Glauber dynamics of the Ising model with mixed couplings on the diamond chain

Every site of the diamond chain (each hub site has 4 slanted bonds; each side site has 2 slanted bonds and 1 vertical bond) has a spin + or −. A configuration's weight has a factor 3/4 per slanted bond with equal spins and 4 per vertical bond with equal spins. At rate 1 each site is redrawn given the rest. Bound the generator's least nonzero decay rate Δ, for all large periodic systems whose length is a multiple of 6 cells.

All bounds and ranges are rounded outwards (lower limits down, upper ones up). The percentage width comes from the printed bounds.

Dobrushin's bound. A one-site difference between two coupled copies heals at rate 1. It spreads to a neighbour no faster than its influence, the total variation by which it changes that neighbour's law. So Δ ≥ 1 − Σ influence. Throughout, outside neighbours are treated as independent, even if shared or adjacent, which only adds cases. A site's law, as one neighbour (the partner) changes, with one row for each value of its odds:
other neighbours | odds +:− without the partner | P(+) if the partner is +, − | influence
hub site, slanted bond:
slanted +++ | 27:64 | 81/337, 9/25 | 1008/8425
slanted ++− | 3:4 | 9/25, 1/2 | 7/50
slanted +−− | 4:3 | 1/2, 16/25 | 7/50
slanted −−− | 64:27 | 16/25, 256/337 | 1008/8425
side site, slanted bond:
slanted +, vertical + | 3:1 | 9/13, 4/5 | 7/65
slanted +, vertical − | 3:16 | 9/73, 1/5 | 28/365
slanted −, vertical + | 16:3 | 4/5, 64/73 | 28/365
slanted −, vertical − | 1:3 | 1/5, 4/13 | 7/65
side site, vertical bond:
slanted ++ | 9:16 | 9/13, 9/73 | 540/949
slanted +− | 1:1 | 4/5, 1/5 | 3/5
slanted −− | 16:9 | 64/73, 4/13 | 540/949
Here weighting hub and side sites 4:7 multiplies each term by the neighbour's weight over the site's, and 1 − max(7·7/65, (8/7)·0.14 + 1·3/5) gives Δ ≥ 6/25.

Pairs. Minus the generator is a sum H of projectors hₓ = 1 − (conditional average over site x), which commute unless adjacent, so H² ≥ H + Σ{h,h′} over bonds. Also {h,h′} ≥ −c(th + h′/t) for any t > 0, with c the two sites' maximal correlation given the rest. The largest distinct values:
bond | their odds without each other | joint weights | c²
slanted | 27:64, 3:1 | [[81,36], [256,64]] | 4032²/(117·320·337·100) = 0.0129
slanted | 27:64, 3:16 | [[81,576], [256,1024]] | 64512²/(657·1280·337·1600) = 0.00918
slanted | 3:4, 3:1 | [[9,4], [16,4]] | 28²/(13·20·25·8) = 49/3250
slanted | 3:4, 3:16 | [[9,64], [16,64]] | 448²/(73·80·25·128) = 98/9125
vertical | 9:16, 9:16 | [[81,36], [36,256]] | 19440²/(117·292·117·292) = 0.324
vertical | 9:16, 1:1 | [[36,9], [16,64]] | 2160²/(45·80·52·73) = 324/949
vertical | 1:1, 1:1 | [[4,1], [1,4]] | 15²/(5·5·5·5) = 9/25
So c ≤ 0.1228 on slanted bonds and 3/5 on vertical bonds. Then weighting hub and side sites 2:3 multiplies each term by the neighbour's weight over the site's, and 1 − max(6·0.1228, (4/3)·0.1228 + 1·3/5) gives Δ ≥ 0.236.

Clusters. A semidefinite program shares the products in H² among the bonds and the connected sets of k sites, so that each set's Σb{h,h′} + Σah is ≥ 0 for every boundary. Then Δ ≥ 1 − Σa, summed over the sets that contain a site.
k | shapes | boundary cases | Δ ≥ (each a constant) | Δ ≥ (each a depends on the neighbours) | unknowns in the latter | seconds
2 | 2 | 22 | 0.241 | 0.270 | 22 | 0.01
3 | 3 | 81 | 0.272 | 0.2827 | 76 | 0.1
4 | 3 | 148 | 0.2770 | 0.2832 | 114 | 0.8
5 | 5 | 364 | 0.2794 | 0.2836 | 189 | 14
Without the positive products of non-neighbours, k = 5 gives 0.2831.

Upper bound. Δ ≤ ⟨H²⟩/⟨H⟩ for any test function. Take Σεₓuₓ, with u = 1, −1 on +, − and ε changing sign across slanted bonds only, of size 1:2 on hub and side sites. With dₓ = hₓuₓ, the ratio is 1 + 2Σ_bonds Re(ε*ε′)⟨dd′⟩/Σ_sites |ε|²⟨d²⟩. Each average lies between its extremes over all boundary conditions of a surrounding patch:
patch | ⟨d²⟩ hub | ⟨d²⟩ side | ⟨dd′⟩ slanted | ⟨dd′⟩ vertical | Δ ≤
6 sites (0.02 s) | 0.878 to 0.883 | 0.592 to 0.595 | 0.0779 to 0.0783 | −0.348 to −0.346 | 0.2887
10 sites (0.03 s) | 0.8799 to 0.8802 | 0.5934 to 0.59344 | 0.078087 to 0.078093 | −0.34696 to −0.34693 | 0.2849
14 sites (0.03 s) | 0.880089 to 0.880094 | 0.593417 to 0.59342 | 0.078089 to 0.07809 | −0.34695 to −0.346948 | 0.2848
20 sites (0.8 s) | 0.880091 to 0.880092 | 0.593418 to 0.593419 | 0.078089 to 0.07809 | −0.346949 to −0.346948 | 0.2848
Per cell, the last is 1 + (−16·0.078089 − 8·0.346948)/(0.880092 + 8·0.593419). So 0.2836 ≤ Δ ≤ 0.2848, a width of 0.42% of the upper bound.